When does the tail 1/r^(5/2) outside a hard core first bind in the s wave? Pointwise and averaged bounds

Take H = −∇² − g v(r) (ħ = 1, mass ½) in the continuum in three dimensions, with v(r) = 1/r^(5/2) outside a hard core at r = 1, where the wavefunction vanishes. Bound states with ℓ = 0 appear at g = g₁, g₂, …. Write the radial function at zero energy as f/r, and bound g₁ by iterating from f₀ = 1. Compare the start 1 − 1/r⁴, and the case of ℓ = 1.

Bounds are rounded outwards (lower ones down, upper ones up), and Temple's parameter ρ is rounded down. Errors and gaps come from the printed numbers.

Let h = Gf be the bounded solution of −h″ = v f with h(1) = 0. G has a positive kernel and eigenvalues 1/gⱼ, so g₁ lies between the extremes of f/Gf for any positive f (Collatz–Wielandt). Put fₙ₊₁ = Gfₙ.

v f₀ = 1/r^(5/2)
f₁ = 4/3 − 4/(3√r)
f₀/f₁ has its minimum 1/(4/3) = 3/4 = 0.75 at r = ∞, and diverges at r = 1.
v f₁ = 4/(3r^(5/2)) − 4/(3r³)
f₂ = 10/9 − 16/(9√r) + 2/(3r)
f₁/f₂ has its minimum (4/3)/(10/9) = 6/5 = 1.2 at r = ∞, and has its maximum, from the slopes, (2/3)/(2/9) = 3 at r = 1.
v f₂ = 10/(9r^(5/2)) − 16/(9r³) + 2/(3r^(7/2))
f₃ = 104/135 − 40/(27√r) + 8/(9r) − 8/(45r^(3/2))
f₂/f₃ has its minimum (10/9)/(104/135) = 75/52 ≈ 1.4423 at r = ∞, and has its maximum, from the slopes, (2/9)/(16/135) = 15/8 = 1.875 at r = 1. Then f₄ is found in the same way, but not written out.

G is symmetric, so aᵢ₊ⱼ = ∫₁^∞ v fᵢ fⱼ dr depends only on i + j, and each aₖ/aₖ₊₁ is a Rayleigh quotient above g₁.
a₀ = 2/3 ≈ 0.6666667
a₁ = 8/9 − 2/3 = 2/9 ≈ 0.2222222, a₀/a₁ = 3
a₂ = 20/27 − 8/9 + 4/15 = 16/135 ≈ 0.1185185, a₁/a₂ = 15/8 = 1.875
a₃ = 208/405 − 20/27 + 16/45 − 8/135 = 28/405 ≈ 0.06913580, a₂/a₃ = 12/7 ≈ 1.714286
a₄ = 80/243 − 208/405 + 8/27 − 32/405 + 8/945 = 352/8505 ≈ 0.04138742, a₃/a₄ = 147/88 ≈ 1.670455

Temple's inequality needs a number ρ ≤ g₂. Here Tr G = ∫₁^∞ r v (1 − 1/r) dr = 4/3 ≈ 1.3333, so g₁ ≤ a₁/a₂ ≤ 1.875 gives g₂ ≥ 1/(4/3 − 1/1.875) ≥ 1.25, which is no use, being below g₁. Likewise Tr G² = 4/9 ≈ 0.44444 gives g₂ ≥ 2.49. With ρ = 2.49, g₁ ≥ (ρaₖ₊₁ − aₖ)/(ρaₖ₊₂ − aₖ₊₁) if the numerator is positive, and k = 2 gives about 0.0536296/0.0339189. The row for fₙ gives the extremes of fₙ₋₁/fₙ, and then Temple's lower and Rayleigh's upper bound from the unrounded moments up to a₂ₙ, each pair with its relative gap.

iterate | least ratio | greatest | gap/g₁ | Temple | Rayleigh | gap/g₁
f₁ | 0.75 | none | open | none | 1.88 | open
f₂ | 1.20 | 3.00 | 109% | 1.581 | 1.671 | 5.5%
f₃ | 1.44 | 1.88 | 27% | 1.6414 | 1.6513 | 0.60%
f₄ | 1.560 | 1.715 | 9.4% | 1.64751 | 1.64880 | 0.078%

A validated node count gives 1.648413 < g₁ < 1.648414, and g₂ ≈ 4.428. Measured from the middle of that interval, the last step divided the least ratio's error by 2.4 and Rayleigh's by 7.5. Knowing g₂ ≥ 4.42 would raise Temple's bound at f₂ to 1.6438, and cut its error from 4.1% to 0.28%.

Starting instead from f₀ = 1 − 1/r⁴:
v f₀ = 1/r^(5/2) − 1/r^(13/2)
f₁ = 128/99 − 4/(3√r) + 4/(99r^(9/2))
f₀/f₁ has its minimum 1/(128/99) = 99/128 ≈ 0.77344 at r = ∞, and has its maximum, from the slopes, 4/(16/33) = 33/4 = 8.25 at r = 1.
v f₁ = 128/(99r^(5/2)) − 4/(3r³) + 4/(99r⁷)
f₂ = 524/495 − 512/(297√r) + 2/(3r) − 2/(1485r⁵)
f₁/f₂ has its minimum (128/99)/(524/495) = 160/131 ≈ 1.2214 at r = ∞, and has its maximum, from the slopes, (16/33)/(20/99) = 12/5 = 2.4 at r = 1.
a₀ = 2/3 − 4/11 + 2/19 = 256/627 ≈ 0.4082935
a₁ = 256/297 − 2/3 − 256/1089 + 68/297 − 2/495 = 112/605 ≈ 0.1851240, a₀/a₁ = 880/399 ≈ 2.205514
a₂ = 1048/1485 − 256/297 + 4/15 − 1048/5445 + 256/891 − 1984/19305 + 4/31185 = 152576/1486485 ≈ 0.1026421, a₁/a₂ = 17199/9536 ≈ 1.803586
So a₁/a₂ gives g₁ ≤ 1.81, an error of 9.8% instead of 14%, and f₁/f₂ lies between 1.22 and 2.40, a gap of 72% instead of 109%.

For ℓ = 1, the radial function is f/r², −h″ + 2h′/r = v f with h(1) = 0, and aᵢ₊ⱼ = ∫₁^∞ v fᵢ fⱼ dr/r². From f₀ = 1:
v f₀ = 1/r^(5/2)
f₁ = 4/7 − 4/(7√r)
f₀/f₁ has its minimum 1/(4/7) = 7/4 = 1.75 at r = ∞, and diverges at r = 1.
v f₁ = 4/(7r^(5/2)) − 4/(7r³)
f₂ = 9/49 − 16/(49√r) + 1/(7r)
f₁/f₂ has its minimum (4/7)/(9/49) = 28/9 ≈ 3.1111 at r = ∞, and has its maximum, from the slopes, (2/7)/(1/49) = 14 at r = 1.
a₀ = 2/7 ≈ 0.2857143
a₁ = 8/49 − 1/7 = 1/49 ≈ 0.02040816, a₀/a₁ = 14
a₂ = 18/343 − 4/49 + 2/63 = 8/3087 ≈ 0.002591513, a₁/a₂ = 63/8 = 7.875
a₃ = 824/64827 − 9/343 + 8/441 − 4/945 = 41/108045 ≈ 0.0003794715, a₂/a₃ = 280/41 ≈ 6.829268
a₄ = 5938/2268945 − 412/64827 + 2/343 − 16/6615 + 4/10395 = 488/8319465 ≈ 0.00005865762, a₃/a₄ = 3157/488 ≈ 6.469262
Tr G³ = 16/3087 ≈ 0.0051830 and g₁ ≤ a₁/a₂ ≤ 7.875 allow ρ = 6.83. Temple's quotient at f₂ is about (2.77662×10⁻⁷)/0.0000211600, so the moments give 0.01 ≤ g₁ ≤ 6.47, while f₁/f₂ lies between 3.11 and 14.00. These gaps are 105% and 176% of the node count's g₁ ≈ 6.170.